Testing whether energies add for a sextic-plus-octic potential on the line

A particle on the line has H = −d²/dx² + V with V = 4x⁸ + 4x⁶ (ħ²/2m = 1). E₀ is its lowest energy. The ground state has no node, so work among even states. By symmetry all formulas are written for x > 0. Let e₁ and e₂ be the corresponding energies with V replaced by V₁ = 4x⁸ and by V₂ = 4x⁶. Prove or refute the claim E₀ ≥ e₁ + e₂.

Bounds are rounded outwards (lower ones down, upper ones up). Percentages and bounds on e₁ + e₂ come from the rounded numbers as printed.

Adding the two Hamiltonians counts the kinetic energy twice, so the claim is not automatic. For real W(x), integrating ‖ψ′ + Wψ‖² by parts gives H = A†A + U, with A = d/dx + W and U = V + W′ − W² (W(0) = 0 leaves no boundary term). As A†A ≥ 0, H ≥ inf U, and a number lies under U if the difference can be written with no negative term.

For V₁. With W = bx⁴ + ax, U = (4 − b²)x⁸ − 2abx⁵ + 4bx³ − a²x² + a, and inf U is largest near a = 1.67 and b = 1.53. For W = 3x⁴/2 + 13x/8,
  W′ = 6x³ + 13/8 and W² = 9x⁸/4 + 39x⁵/8 + 169x²/64
  U = 7x⁸/4 − 39x⁵/8 + 6x³ − 169x²/64 + 13/8
  U − 38/25 = 7x⁸/4 − 39x⁵/8 + 6x³ − 169x²/64 + 21/200 = (x − 1)²[(x − 2/5)²(7x⁴/4 + 17x³/256 + 1109x²/256 + 147x/32 + 21/32) + 28967x⁵/6400 + 283x⁴/6400] + 123x⁷/400 + 51x⁶/1600 ≥ 0
so e₁ ≥ 38/25 = 1.52.

For V₂. With W = bx³ + ax, U = (4 − b²)x⁶ − 2abx⁴ + (3b − a²)x² + a, and inf U is largest near a = 1.52 and b = 1.15. For W = x³ + 3x/2,
  W′ = 3x² + 3/2 and W² = x⁶ + 3x⁴ + 9x²/4
  U = 3x⁶ − 3x⁴ + 3x²/4 + 3/2
  U − 3/2 = 3x⁶ − 3x⁴ + 3x²/4 = 3x²(x² − 1/2)² ≥ 0
so e₂ ≥ 3/2 = 1.5.

For V. The state ψ = e^(−ax²/2) has ⟨xⁿ⁺²⟩/⟨xⁿ⟩ = (n + 1)/(2a), and kinetic energy a/2. So ⟨H⟩ = a/2 + 105/(4a⁴) + 15/(2a³), which has a minimum near a = 3.24, and a = 3 gives E₀ ≤ 3/2 + 35/108 + 5/18 = 227/108 < 2.11.

So E₀ ≤ 2.11 < 3.02 ≤ e₁ + e₂, and the claim is false. Numerically (uncertified) e₁ ≈ 1.617, e₂ ≈ 1.619 and E₀ ≈ 1.894, so the sum is off by 71% of the zero-point energy.